The head of the 2 ← 0 band of ²⁷Al²⁰⁸Pb

For the ⁴Σ⁻ state of ²⁷Al²⁰⁸Pb, with electron spin ignored, let ρ = r/(2.709 Å) > 0 be the scaled bond length and z = 1 − 1/ρ. At rotational quantum number J, in cm⁻¹,

H_J = 0.09618(−d²/dρ² + J(J + 1)/ρ²) + V, V = 162700z² − 186000z³ − 144000z⁴ − 592000z⁵ + 8300000z⁶.

The constant B = 0.09618 belongs to the reduced mass 23.883 u. V was fitted to CCSD(T)/def2-TZVPP energies from 2.46 to 3.17 Å (rms error 1 cm⁻¹ about its unrounded minimum) and made to keep a single well outside that range; the rounded numbers define H_J.

Its eigenvalues are E(v, J), v = 0, 1, …. The R branch has lines R(J) = E(2, J + 1) − E(0, J). Find a J at which they stop rising and turn back, and prove it. All claims are about this model, not about experiment.

Bounds, including derived ones, are rounded outwards (lower ones down, upper ones up). Widths come from the rounded bounds, not all of which are printed.

An uncertified grid solution has rotational constants B₀ = 0.0959411 and B₂ = 0.0949772. With m = J + 1 the lines are then near 494.58 + 0.1909183m − 0.0009639m², highest at J ≈ 98.0. The centrifugal term −4Dm³, with D = 0.09618²/162700 = 5.69×10⁻⁸, moves this to 94.8, and the grid's own lines peak at J = 94. A proof needs opposite signs for

R(94) − R(93) = E(2, 95) − E(2, 94) − E(0, 94) + E(0, 93),
R(95) − R(94) = E(2, 96) − E(2, 95) − E(0, 95) + E(0, 94).

Upper bounds alone decide neither. Sharp lower bounds up to v = 2 need a rough one on v = 3. Sturm's theorem gives V ≥ 127900z² on z < 1. This Kratzer potential has the exact levels 127900·(1 − g/n²), with g = 127900/0.09618 = 1329798.29 and n = v + ½ + √(g + (J + ½)²). Hence E(3, 93) ≥ 1600.6 (n = 1160.453130), E(3, 94) ≥ 1618.3 (n = 1160.534375), E(3, 95) ≥ 1636.2 (n = 1160.616479) and E(3, 96) ≥ 1654.2 (n = 1160.699440).

At J = 95, the 3 functions ρ^(1282.6 + k) exp(−1270ρ), k = 0, 1, 2, have Ritz values θ = 995.106, 1239.015, 1481.024, rounded up. The residuals (H − θᵢ)φᵢ of the Ritz vectors have the Gram matrix

G ≈ [12.74, −3.971, 0.05427; −3.971, 51.05, −14.66; 0.05427, −14.66, 125.2].

The distances to 1636.2 are d = 641.1, 397.2, 155.2. Lehmann's lower bounds are the eigenvalues of the matrix form of Temple's formula,

θᵢδᵢⱼ − Gᵢⱼ/√(dᵢdⱼ) ≈ [995.086, 0.008, −0.0002; 0.008, 1238.886, 0.059; −0.0002, 0.059, 1480.217],

namely E(0, 95) ≥ 995.085, E(1, 95) ≥ 1238.885 and E(2, 95) ≥ 1480.216.

The table's first two rows take their upper bounds from ρ^1282.6 to ρ^1284.6, times exp(−1270ρ), and each later row adds one power at either end. Widths of enclosures are relative to 2B = 0.19236, the spacing of lines near the band's origin. Bounds that are not printed are kept to 7 decimals. Lehmann's times leave out optimizing the Kratzer potential and the exponents.

lower bounds | width of E(0, 95) | width of E(2, 95) | R(94) − R(93) | R(95) − R(94) | time
Kratzer | 7370% | 32600% | [−77, 77] | [−77, 77] | 300 ms
Lehmann, 3 functions | 11% | 420% | [−0.9, 0.9] | [−0.9, 0.9] | 30 ms
Lehmann, 5 functions | 0.0043% | 409% | [−0.8, 0.8] | [−0.8, 0.8] | 30 ms
Lehmann, 7 functions | 0.00010% | 0.38% | [0.0008, 0.0023] | [−0.0013, 0.0002] | 40 ms
Lehmann, 9 functions | 5.2×10⁻⁵% | 0.0077% | [0.001518, 0.001547] | [−0.000579, −0.000546] | 40 ms
Lehmann, 11 functions | 5.2×10⁻⁵% | 0.00021% | [0.0015327, 0.0015337] | [−0.0005623, −0.0005613] | 40 ms

Both signs are first decided with 9 functions. The last row gives

J | E(0, J) | E(2, J + 1) | R(J)
93 | [959.2078435, 959.2078436] | [1463.0034579, 1463.0034583] | [503.7956143, 503.7956148]
94 | [977.0553061, 977.0553062] | [1480.8524537, 1480.8524541] | [503.7971475, 503.7971480]
95 | [995.0885333, 995.0885334] | [1498.8851191, 1498.8851195] | [503.7965857, 503.7965862]

So the R branch of ²⁷Al²⁰⁸Pb turns back at J = 94, about 9.22 cm⁻¹ above the band's origin. The rigid estimate 98.0 is 4 lines too late, and the corrected one, 94.8, is 1 line too late.

Gaps and ratios use the printed bounds unless stated. Intermediate decimals and uncertified values are each rounded from full precision.